A strict-correlation bound on the ground state of three electrons hopping on 8 sites of a face-centred cubic lattice

A finite lattice model has three spin-polarized electrons, at most one per site. With coordinates in units of 1/√2, the sites are A (3,0,0), B (2,0,1), C (1,1,1), D (1,0,2), E (3,0,2), F (0,1,2), G (1,2,2), H (0,0,3). The screened pair energy 120 exp(−r/5)/r is rounded to w = 98, 64, 49, 40, 34, 30, 27, 22 at squared distances r² = 1, 2, 3, 4, 5, 6, 7, 9. An attraction −w to H (−140 on the site itself) gives the rounded site energies v = A −22, B −40, C −49, D −98, E −34, F −98, G −49, H −140. With n_i counting the particles on site i, the Hamiltonian is Ĥ = T + Σ v_i n_i + W, where W is the total repulsion and T hops with amplitude −t = −15 along the bonds AB, BC, BD, BE, CD, CF, CG, DF, DH, FG, FH. E₀ is its lowest eigenvalue.

Bounds are rounded outwards (lower ones down, upper ones up). Gaps come from the printed numbers.

The pair energies are
   B  C  D  E  F  G  H
A 98 49 40 64 27 30 22
B    98 98 98 49 49 40
C       98 49 98 98 49
D          64 98 64 98
E             34 40 34
F                98 98
G                   49

Upper bounds. Without hopping, the best configuration (list of occupied sites) is AFH, with repulsion 27 + 22 + 98 = 147 and site energy −260, so E₀ ≤ −113. A trial vector from diagonalizing 56 states gives E₀ ≤ −156.80, with ⟨n⟩ = A 0.55, B 0.26, C 0.19, D 0.11, E 0.17, F 0.41, G 0.33, H 0.97 (rounding makes them total 2.99). Gaps are relative to the 43.80 that hopping gains.

Lower bounds. For any potential u, Ĥ = (T + Σ (v_i + u_i) n_i) + (W − Σ u_i n_i). The first part describes free fermions, and is at least the sum of its lowest filled levels, which are rounded down here. The second is classical, and is at least its minimum over the 56 configurations.
1. Take u = 0. The filled levels sum to −153.72 − 112.30 − 88.59 = −354.61. The classical minimum is 101, at AGH. So E₀ ≥ −253.61 (gap 221%).
2. Take u = −v, which leaves bare hopping. The filled levels sum to −49.55 − 21.22 − 9.28 = −80.05. The classical minimum is 147 − 260 = −113, at AFH. So E₀ ≥ −193.05 (gap 83%).
3. Take the mean field of the trial occupations, Σ_{j≠i} w_ij ⟨n_j⟩, rounded and shifted: u = (0, 83, 100, 141, 45, 98, 57, 13). The filled levels sum to −130.48 − 26.64 − 20.28 = −177.40. The classical minimum is 196 − 284 = −88, at DEF. So E₀ ≥ −265.40 (gap 248%).
4. Maximize over u, which is Kohn–Sham theory with the strictly correlated functional, and round: u = (0, 40, 62, 105, 15, 92, 43, 87). The filled levels sum to −65.40 − 39.09 − 27.84 = −132.33. The classical minimum is 165 − 197 = −32, at ADF (tied with ADH, AFH, BFH, BGH and CEH). So E₀ ≥ −164.33 (gap 17%).

Before u is rounded, mixtures of the free ground states and of the classical minima share one density, A 0.43, B 0.33, C 0.24, D 0.15, E 0.24, F 0.34, G 0.33, H 0.94 (uncertified). The determinant of the filled levels is itself a trial state, with energy at most −152.8. The gap of 7.53 has two sources: the trial vector lies 2.43 above step 4's sum of levels and 5.10 above its classical minimum. Eight of the vector's likeliest configurations are
configuration | repulsion W | Σu | W − Σu above its minimum | probability
AFH | 27 + 22 + 98 = 147 | 179 | 0 | 0.212
AGH | 30 + 22 + 49 = 101 | 130 | 3 | 0.155
BFH | 49 + 40 + 98 = 187 | 219 | 0 | 0.112
ACH | 49 + 22 + 49 = 120 | 149 | 3 | 0.106
BGH | 49 + 40 + 49 = 138 | 170 | 0 | 0.097
EFH | 34 + 34 + 98 = 166 | 194 | 4 | 0.068
ADH | 40 + 22 + 98 = 160 | 192 | 0 | 0.059
EGH | 40 + 34 + 49 = 123 | 145 | 10 | 0.049

Changing the hopping, with u optimized anew and each gap relative to that hopping's gain:
t | E₀ ≥, with u = 0 | E₀ ≥, best u | E₀ ≤ | gap
2 | −235.4 | −114.937 | −114.833 | 5.7%
5 | −237.1 | −122.70 | −121.43 | 15%
15 | −253.7 | −164.33 | −156.80 | 17%
20 | −267.8 | −187.71 | −178.08 | 15%
50 | −399.1 | −337.86 | −320.76 | 8.2%
200 | −1185.8 | −1121.73 | −1103.38 | 1.9%